Ground-state bootstrap of three planar rotors with antiferromagnetic coupling

The angles φⱼ have period 2π, and nⱼ = −i ∂/∂φⱼ has no cut-off. H = n₁² + n₂² + n₃² + V, with
  V = cos 2φ₁ + 3 cos(φ₁ − φ₃) + 3 cos(φ₁ − φ₂) + cos 2φ₂ + 3 cos(φ₂ − φ₃) + cos 2φ₃.
Bound the ground energy E₀ on both sides.

Bounds are rounded outwards (lower ones down, upper ones up). Gaps and growth factors come from the printed numbers.

The ground state is invariant under (φ₁, φ₂, φ₃) → (−φ₁, −φ₂, −φ₃), (φ₁, φ₂, φ₃) → (φ₁ + π, φ₂ + π, φ₃ + π), (φ₂, φ₃) → (φ₃, φ₂) and (φ₁, φ₂) → (φ₂, φ₁). For an angle θ, write i[H, θ] = 2κm with [θ, m] = i, and V′ = i[m, V]. The stationarity of m sin tθ is the recursion 2κt⟨m cos tθ m⟩ = ⟨V′ sin tθ⟩ − ½κt³⟨cos tθ⟩. For instance, at t = 1:
  θ = 2φ₁: κ = 4, m = 0.5n₁, V′ = −sin 2φ₁ − 1.5 sin(φ₁ − φ₃) − 1.5 sin(φ₁ − φ₂)
    ⟨m cos θ m⟩ = (−2 − 8⟨cos 2φ₁⟩ − 3⟨cos(φ₁ + φ₂)⟩ − 3⟨cos(φ₁ + φ₃)⟩ + 2⟨cos 4φ₁⟩ + 3⟨cos(3φ₁ − φ₃)⟩ + 3⟨cos(3φ₁ − φ₂)⟩)/32
  θ = φ₁ − φ₃: κ = 2, m = 0.5n₁ − 0.5n₃, V′ = −sin 2φ₁ − 3 sin(φ₁ − φ₃) − 1.5 sin(φ₁ − φ₂) − 1.5 sin(φ₂ − φ₃) + sin 2φ₃
    ⟨m cos θ m⟩ = (−6 − 4⟨cos(φ₁ + φ₃)⟩ − 4⟨cos(φ₁ − φ₃)⟩ − 3⟨cos(φ₁ − φ₂)⟩ − 3⟨cos(φ₂ − φ₃)⟩ + 2⟨cos(3φ₁ − φ₃)⟩ + 6⟨cos(2φ₁ − 2φ₃)⟩ + 3⟨cos(2φ₁ − φ₂ − φ₃)⟩ + 3⟨cos(φ₁ + φ₂ − 2φ₃)⟩ + 2⟨cos(φ₁ − 3φ₃)⟩)/16

For a real periodic F, H is the local energy ε = (H exp F)/exp F plus a positive form in the operators ∂ⱼ − ∂ⱼF. Take
  F = −0.18 cos 2φ₁ − 0.53 cos(φ₁ − φ₃) − 0.53 cos(φ₁ − φ₂) − 0.18 cos 2φ₂ − 0.53 cos(φ₂ − φ₃) − 0.18 cos 2φ₃
  ∂₁F = 0.36 sin 2φ₁ + 0.53 sin(φ₁ − φ₃) + 0.53 sin(φ₁ − φ₂)
  ∂₂F = −0.53 sin(φ₁ − φ₂) + 0.36 sin 2φ₂ + 0.53 sin(φ₂ − φ₃)
  ∂₃F = −0.53 sin(φ₁ − φ₃) − 0.53 sin(φ₂ − φ₃) + 0.36 sin 2φ₃
  ε = −1.0371 + 0.28 cos 2φ₁ − 0.3816 cos(φ₁ + φ₂) − 0.3816 cos(φ₁ + φ₃) + 1.6591 cos(φ₁ − φ₃) + 1.6591 cos(φ₁ − φ₂) + 0.28 cos 2φ₂ − 0.3816 cos(φ₂ + φ₃) + 1.6591 cos(φ₂ − φ₃) + 0.28 cos 2φ₃ + 0.0648 cos 4φ₁ + 0.1908 cos(3φ₁ − φ₃) + 0.1908 cos(3φ₁ − φ₂) + 0.2809 cos(2φ₁ − 2φ₃) + 0.2809 cos(2φ₁ − φ₂ − φ₃) + 0.2809 cos(2φ₁ − 2φ₂) + 0.2809 cos(φ₁ + φ₂ − 2φ₃) + 0.1908 cos(φ₁ − 3φ₃) + 0.2809 cos(φ₁ − 2φ₂ + φ₃) + 0.1908 cos(φ₁ − 3φ₂) + 0.0648 cos 4φ₂ + 0.1908 cos(3φ₂ − φ₃) + 0.2809 cos(2φ₂ − 2φ₃) + 0.1908 cos(φ₂ − 3φ₃) + 0.0648 cos 4φ₃
A sum of squares proves ε ≥ −3.21, so E₀ ≥ −3.21.

At level L, an operator O combines products of up to L of V's exponentials, and of up to L − 1 with one nⱼ. Every state has ⟨O†O⟩ ≥ 0, and the ground state is stationary and has ⟨O†[H, O]⟩ ≥ 0 too. The least and greatest ⟨H⟩ that they allow bound E₀, by exactly checked semidefinite duals. The gap is from the lower bound to the best trial energy, relative to the energy gained from V, −E₀ ≈ 2.62.

L | operators | lower, from ⟨O†O⟩ alone | lower | upper | gap | seconds
1 | 16 | −3.34 | −3.19 | none | 0.22 | 0.2
2 | 106 | −2.650 | −2.6332 | −0.21 | 0.0032 | 4

Trial states give E₀ ≤ −1.81 (a product state) and E₀ ≤ −2.6247 (all |nⱼ| ≤ 9). With constraints left out at level 2:

restriction | lower | distance from the best trial energy grows by
no exponential multiplies an nⱼ | −2.679 | ×6.4
only multiples of one term's angle | −2.702 | ×9.1
⟨O†[H, O]⟩ ≥ 0 only at level 1, stationarity kept | −2.646 | ×2.5
no product of two exponentials | −2.82 | ×23
no new operator uses 2φ₁, 2φ₂ or 2φ₃ | −2.75 | ×15

The constraints bound other means too. The last two columns are uncertified.

mean of | certified at level 2, with ⟨H⟩ ≤ the trial energy | an optimum of ⟨O†O⟩ ≥ 0 at level 1 | product state
cos(φ₁ − φ₂) | [−0.3231, −0.3172] | −0.32 | 0 within 10⁻⁴
cos 2φ₁ | [−0.286, −0.246] | −0.50 | −0.50
n₁² | [0.335, 0.371] | 0.34 | 0.70
n₁n₂ | [−0.106, −0.093] | −0.0078 | 0 within 10⁻⁴

The harmonic approximation min V + ½Σω, with min V ≈ −6 and ω ≈ 1.41, 2.83, 5.10, gives −1.33, which is provably too high.